Weighted clusters for the spin-1/2 ring-exchange model on an eight-coordinated tetragonal net, J = (0.6, 0.4, 1), K = 0.3

Spins 1/2 sit on an infinite eight-coordinated tetragonal net. Its 3D cell has four sites (A1 to A4), and A1(0,0,1) is A1 shifted by (0,0,1) cells. Each cell's 16 bonds form three symmetry classes:
class 1, J₁ = 0.6: A1–A1(0,0,1), A2–A2(0,0,1), A3–A3(0,0,1), A4–A4(0,0,1) (making chains)
class 2, J₂ = 0.4: A1–A2(−1,0,0), A1–A4(0,1,0), A2–A3(0,1,0), A3–A4(1,0,0) (making squares)
class 3, J₃ = 1: A1–A2, A1–A2(0,0,−1), A1–A4, A1–A4(0,0,−1), A2–A3, A2–A3(0,0,−1), A3–A4, A3–A4(0,0,1) (making one-dimensional strands)
H = Σ J Sᵢ·Sⱼ + K Σ R counts each bond once, with K = 0.3 and ħ = 1. Each cell has a term R on the rings A1–A2(0,0,−1)–A3(0,0,−2)–A4(0,0,−1), A1–A2(0,0,−1)–A3(0,0,−1)–A4, A1–A2–A3(0,0,−1)–A4(0,0,−1) and A1–A2–A3–A4. It is the cyclic permutation of the four spins plus its inverse. Bound the ground-state energy per site, e.

Bounds are rounded outwards (lower ones down, upper ones up). Unless stated otherwise, gaps and percentages come from the printed numbers.

Let c₁, c₂, c₃ be the means of ⟨S·S⟩ over each class and r that of ⟨R⟩ over the rings. Then e = 0.6 c₁ + 0.4 c₂ + 2c₃ + 0.3 r. One bond has S·S = −3/4, 1/4 at total spin 0, 1, with levels −0.45, 0.15 in class 1; −0.3, 0.1 in class 2; −0.75, 0.25 in class 3. R lies between −2 and 2. Term by term, e ≥ −0.45 − 0.3 − 2 × 0.75 − 0.6 = −2.8500.

Any state bounds e from above. These repeat a unit along the given cell vectors, perhaps with commuting or disjoint gates on top, so that interval arithmetic can evaluate them on the infinite lattice.
optimized unit | repeated by | e ≤
four unentangled spins | (1,0,0) (0,1,0) (0,0,1) | −0.45 + 10⁻⁶
one 16-site cluster | (1,1,−1) (1,0,1) (0,1,2) | −0.7489
one 16-site cluster joined by two 4-site gates | (1,1,−1) (1,0,1) (0,1,2) | −0.7490

For Anderson's cluster bound, spread one cell's total couplings, 2.4 for c₁, 1.6 for c₂, 8 for c₃ and 1.2 for r, over the matching terms in a cluster, to make an operator W. Averaged over its symmetry copies, ⟨W⟩ = 4e in the ground state, so e ≥ λ/4 for its lowest eigenvalue λ. The weights can be tuned, and other terms added with weights that cancel over equivalent places, since neither changes that average. These are five of 38 clusters tried with tuned weights, each the best trade-off of bound and simplicity in its size range, except II, picked as a weaker contrast:
I, a triangle with six of its 15 neighbours: A1, A2, A2(0,0,−1), A3(0,0,−1), A4(0,1,0), A4, A4(0,0,−1), A1(0,0,1), A1(0,0,−1)
II, a class-3 square with six of its 16 neighbours: A1, A2, A3, A4, A1(0,0,1), A3(0,0,−1), A1(1,0,0), A1(0,−1,0), A3(−1,0,0), A3(0,1,0)
III, A1 with its eight neighbours and two further sites: A1, A1(0,0,1), A2, A4, A1(0,0,−1), A2(0,0,−1), A4(0,0,−1), A3(0,0,−1), A3, A2(−1,0,0), A4(0,1,0)
IV, A1 with its eight neighbours and three further sites: A1, A2, A4, A2(0,0,−1), A4(0,0,−1), A3(0,0,−1), A1(0,0,1), A1(0,0,−1), A2(−1,0,0), A4(0,1,0), A3, A3(0,0,−2)
V, A1 with its eight neighbours and seven further sites: A1, A2, A4, A2(0,0,−1), A4(0,0,−1), A3(0,0,−1), A1(0,0,1), A1(0,0,−1), A2(−1,0,0), A4(0,1,0), A3, A3(0,0,−2), A2(0,0,1), A4(0,0,1), A2(0,0,−2), A4(0,0,−2)

The table has certified lower bounds on e, with the number of free weights in brackets. The gap is from a row's best bound to the best trial state's energy, relative to 0.8240, that state's depth below the infinite-temperature energy 0.075.
cluster | sites | bonds by class | equal weights | tuned weights | added pair terms | added four-site terms | gap | seconds
I | 9 | 4+1+12 | −1.0486 | −0.9481 (8) | −0.9434 (11) | −0.9125 (75) | 20% | 1
II | 10 | 2+4+8 | −1.2608 | none free | −1.1023 (1) | none free | 43% | 0.4
III | 11 | 5+2+14 | −1.0161 | −0.9077 (12) | −0.8963 (23) | not run | 18% | 1
IV | 12 | 6+2+16 | −1.0429 | −0.8899 (7) | −0.8837 (13) | −0.8654 (120) | 14% | 14
V | 16 | 10+2+24 | −0.9764 | −0.8727 (11) | −0.8621 (24) | not run | 14% | 31
On V, tuned weights close 46% of the gap from −0.9764 and added pair terms 4.7%. The 9 sites of I beat the 10 of II by 0.1898.

Number the sites of V from 1 to 16. Each row's terms share its weight evenly.
for | terms | equal weight | mean in a ground state of that W | tuned weight
c₁ | 1–7, 1–8 | 0.48 | −0.089 | 1.48
c₁ | 2–4, 3–5 | 0.48 | −0.184 | 0.28
c₁ | 2–13, 3–14, 4–15, 5–16 | 0.96 | −0.166 | 0.2
c₁ | 6–11, 6–12 | 0.48 | −0.069 | 0.44
c₂ | 1–9, 1–10 | 1.6 | −0.373 | 1.6
c₃ | 1–2, 1–3, 1–4, 1–5 | 4/3 | −0.142 | 3.83
c₃ | 2–6, 3–6, 4–6, 5–6 | 4/3 | −0.222 | 1.31
c₃ | 2–7, 3–7, 4–8, 5–8 | 4/3 | −0.087 | 1.58
c₃ | 2–11, 3–11, 4–12, 5–12 | 4/3 | −0.107 | 0.76
c₃ | 7–13, 7–14, 8–15, 8–16 | 4/3 | −0.367 | 0.26
c₃ | 11–13, 11–14, 12–15, 12–16 | 4/3 | −0.374 | 0.26
r | 1–2–11–3, 1–4–12–5 | 0.24 | −0.587 | 0.41
r | 1–2–6–5, 1–4–6–3 | 0.24 | −1.015 | 0.54
r | 7–2–6–3, 8–4–6–5 | 0.24 | −0.868 | 0.05
r | 7–2–11–14, 7–13–11–3, 8–4–12–16, 8–15–12–5 | 0.48 | −1.375 | 0.2
Equal weights let c₃ be −0.374 on 11–13 but −0.087 on the equivalent 2–7. Tuning gives these two terms the weights 0.065 and 0.40, and both means become −0.188 in a mixture of the tuned W's lowest states. For total Sᶻ = 0, 1, 2, 3, 4, W's lowest levels are −3.4917, −3.4917, −3.4584, −3.4142, −2.9441, and no other sector goes below the least of them. With these rounded weights, interval Cholesky factorization proves W ≥ −3.4918, so e ≥ −0.8730. The table's −0.8727 comes from a separate certificate, with the weights tuned to seven decimals.

That optimum still tells apart operators that the lattice makes equivalent. Added terms equalize the sets (a), (b) and (c) in turn, each the best of up to four tried, using nine of the 13 further free weights.
set | added terms | mean just before its turn | weight
(a) | S·S on 1–13, 1–14, 1–15, 1–16 | 0.046 | 0.257
(a) | S·S on 2–8, 3–8, 4–7, 5–7 | 0.042 | 0.465
(a) | S·S on 2–12, 3–12, 4–11, 5–11 | 0.011 | −0.599
(a) | S·S on 6–13, 6–14, 6–15, 6–16 | 0.004 | −0.123
(b) | S·S on 1–6 | 0.047 | 0.545
(b) | S·S on 2–3, 4–5 | 0.031 | −0.283
(b) | S·S on 7–11, 8–12 | 0.024 | 0.029
(b) | S·S on 13–14, 15–16 | −0.157 | −0.291
(c) | S·S on 1–11, 1–12 | 0.103 | 0.375
(c) | S·S on 2–5, 3–4 | 0.095 | −0.116
(c) | S·S on 2–14, 3–13, 4–16, 5–15 | 0.084 | −0.334
(c) | S·S on 6–7, 6–8 | 0.101 | 0.075
The 15 earlier weights are now 1.709, 0.419, 0.174, 0.098, 1.6, 4.956, 0.874, 1.333, 0.636, 0.27, −0.069, 0.347, 0.498, 0.04, 0.315. With this rounding, W ≥ −3.4523, so e ≥ −0.8631, a gain of 0.0099. With unrounded weights, the three steps bring 52%, 39% and 9% of the gain. The table's −0.8621 comes from a separate certificate, with all 24 free weights tuned to seven decimals.

The best lower bound is the table's entry for V with added pair terms, whose certificate isn't printed. So −0.8621 ≤ e ≤ −0.7490, which is 0.2990 to 0.4121 below the unentangled state's −0.45. Diagonalizing 20 sites with periods (1,1,−2) (1,0,1) (0,1,2) gives an uncertified −0.7926.
uncertified mean | optimum of cluster V | best trial state | difference × coefficient in e
c₁ | −0.1242 | −0.1062 | 0.0108
c₂ | −0.2090 | −0.0007 | 0.0833
c₃ | −0.1867 | −0.1816 | 0.0102
r | −1.1018 | −1.0725 | 0.0088
The last column adds up to 0.1131, which is cluster V's gap.

Retuning cluster IV, without added terms, at other values of K gives these bounds, beside its uncertified means:
K | e ≥ | c₁ | c₂ | c₃ | r
−0.3 | −0.9329 | −0.05 | −0.13 | −0.26 | 1.09
−0.1 | −0.7388 | 0.06 | −0.20 | −0.31 | 0.77
0.1 | −0.6864 | 0.05 | −0.27 | −0.28 | −0.56
0.5 | −1.1345 | −0.14 | −0.15 | −0.18 | −1.26
0.7 | −1.3918 | −0.13 | −0.12 | −0.17 | −1.31
1.1 | −1.9277 | −0.11 | −0.08 | −0.17 | −1.36
Used as a trial state at another K, the original ground state has energy e + (r)(K − 0.3), which can't be below that row's bound. Since e ≤ −0.7490, K = 1.1 gives r ≥ (−1.9277 + 0.7490)/0.8 ≥ −1.474 and K = 0.1 gives r ≤ (−0.6864 + 0.7490)/(−0.2) ≤ −0.313.